The order of the low levels of CHeH⁷⁺ (line, R = 0.5 bohr)

Two electrons move in the continuum around fixed nuclei: C, He and H lie on a line in that order, with spacing R, where R = 0.5. In atomic units Ĥ = h₁ + h₂ + 1/r₁₂, with h = −∇²/2 − 6/r_C − 2/r_He − 1/r_H. Energies omit the nuclear repulsion, 2/0.5 + 12/0.5 + 6/1 = 34. The point group is C∞v, of whose rotations about the z axis only multiples of 45° are used to sort the states. Levels are numbered 1¹Σ⁺, 2¹Σ⁺, … in each sector. How much of their order can be proved?

Bounds are rounded outwards (lower ones down, upper ones up). Gaps come from the printed numbers.

The states of h below −3.3 are counted by the eigenvalues above 1 of its Birman–Schwinger kernel. Expanding that in 1518 Sturmians, with a bound on the rest, shows that eigenvalue number 15 is at most 0.926, so there are only 14: 6×σ + 3×π + δ. Gaussian orbitals |i⟩ approximate those, and 6×σ + 3×π + δ more allow for correlation. Bounds on their residuals prove h ≥ Σ eᵢ|i⟩⟨i| − 3.3(1 − P), where P projects on all 28. These are the main ones used below, with their radius about the centre of charge, their mean inverse distance from each kind of centre (which shows where they sit) and their e:

orbital | √⟨r²⟩ | ⟨1/r_C⟩ | ⟨1/r_He⟩ | ⟨1/r_H⟩ | e
1σ | 0.346 | 5.95 | 2.14 | 1.04 | −23.123
2σ | 0.603 | 2.02 | 3.03 | 1.91 | −11.020
1π | 0.759 | 1.73 | 1.50 | 1.00 | −8.126
3σ | 1.00 | 1.65 | 1.10 | 0.77 | −7.202
4σ | 1.2 | 1.17 | 1.29 | 1.70 | −5.247
5σ | 1.4 | 0.96 | 1.11 | 0.86 | −4.609
2π | 1.3 | 0.99 | 1.02 | 0.99 | −4.538

Without repulsion a configuration has its bare energy, the sum of its e. A state with an electron outside P is only known to lie above −23.123 − 3.3 = −26.423, a ceiling on every bound from these orbitals. Bazley's projection restores part of the repulsion: by Cauchy–Schwarz, 1/r₁₂ is at least the operator that is (Q r₁₂ Q)⁻¹ on a set Q of configurations and 0 elsewhere, so that replacement lowers every level. Here Q holds all 784 products, and the true Ĥ in the same space gives upper bounds (20 s). Each gap is relative to the level's distance below the one-electron ion at −23.121.

level | leading configuration (uncertified) | its bare energy | lower | upper | gap
1¹Σ⁺ | (1σ)² 99% | −23.123 − 23.123 = −46.246 | −42.922 | −42.663 | 1.3%
1³Σ⁺ | 1σ 2σ over 99% | −23.123 − 11.020 = −34.143 | −32.618 | −32.597 | 0.22%
2¹Σ⁺ | 1σ 2σ 98% | −23.123 − 11.020 = −34.143 | −32.273 | −32.171 | 1.1%
1³Π | 1σ 1π 99% | −23.123 − 8.126 = −31.249 | −29.786 | −29.763 | 0.35%
1¹Π | 1σ 1π 97% | −23.123 − 8.126 = −31.249 | −29.611 | −29.550 | 0.95%
2³Σ⁺ | 1σ 3σ 98% | −23.123 − 7.202 = −30.325 | −29.075 | −29.060 | 0.25%
3¹Σ⁺ | 1σ 3σ 97% | −23.123 − 7.202 = −30.325 | −28.899 | −28.845 | 0.94%
3³Σ⁺ | 1σ 4σ 97% | −23.123 − 5.247 = −28.370 | −27.415 | −27.378 | 0.87%
4¹Σ⁺ | 1σ 4σ 97% | −23.123 − 5.247 = −28.370 | −27.314 | −27.232 | 2.0%
4³Σ⁺ | 1σ 5σ 97% | −23.123 − 4.609 = −27.732 | −26.869 | −26.822 | 1.3%
5¹Σ⁺ | 1σ 5σ 98% | −23.123 − 4.609 = −27.732 | −26.850 | −26.791 | 1.6%
2³Π | 1σ 2π 99% | −23.123 − 4.538 = −27.661 | −26.767 | −26.714 | 1.5%
2¹Π | 1σ 2π 98% | −23.123 − 4.538 = −27.661 | −26.747 | −26.683 | 1.8%

The same calculation puts every other level at −26.449 or above, so exactly 5·1 + 2·2 + 4·3 + 2·6 = 33 states lie lower, counting each level's spin and spatial degeneracy. The proved order is 1¹Σ⁺ < 1³Σ⁺ < 2¹Σ⁺ < 1³Π < 1¹Π < 2³Σ⁺ < 3¹Σ⁺ < 3³Σ⁺ < 4¹Σ⁺ < {4³Σ⁺, 5¹Σ⁺} < {2³Π, 2¹Π}, with overlapping enclosures in braces.

Separate Temple–Lehmann bounds with correlated Gaussians narrow 1¹Σ⁺ to [−42.6731979, −42.6731096], 1³Σ⁺ to [−32.599426, −32.599163] and 1³Π to [−29.766880, −29.766053].

Where one configuration makes up at least half of both a triplet and a singlet of the same symmetry, the best of these enclosures test Hund's rule. The means are those of the pure configuration in each spin:

configuration | levels | ⟨r₁₂⟩ | ⟨1/r₁₂⟩ | singlet − triplet | lower level
1σ 2σ | 1³Σ⁺, 2¹Σ⁺ | 0.741, 0.668 | 1.58, 2.06 | [0.326163, 0.428426] | triplet
1σ 1π | 1³Π, 1¹Π | 0.777, 0.721 | 1.53, 1.82 | [0.155053, 0.216880] | triplet
1σ 3σ | 2³Σ⁺, 3¹Σ⁺ | 0.912, 0.888 | 1.30, 1.58 | [0.161, 0.230] | triplet
1σ 4σ | 3³Σ⁺, 4¹Σ⁺ | 1.23, 1.22 | 1.02, 1.16 | [0.064, 0.183] | triplet
1σ 5σ | 4³Σ⁺, 5¹Σ⁺ | 1.33, 1.32 | 0.909, 0.950 | [−0.028, 0.078] | undecided
1σ 2π | 2³Π, 2¹Π | 1.25, 1.25 | 0.958, 0.995 | [−0.033, 0.084] | undecided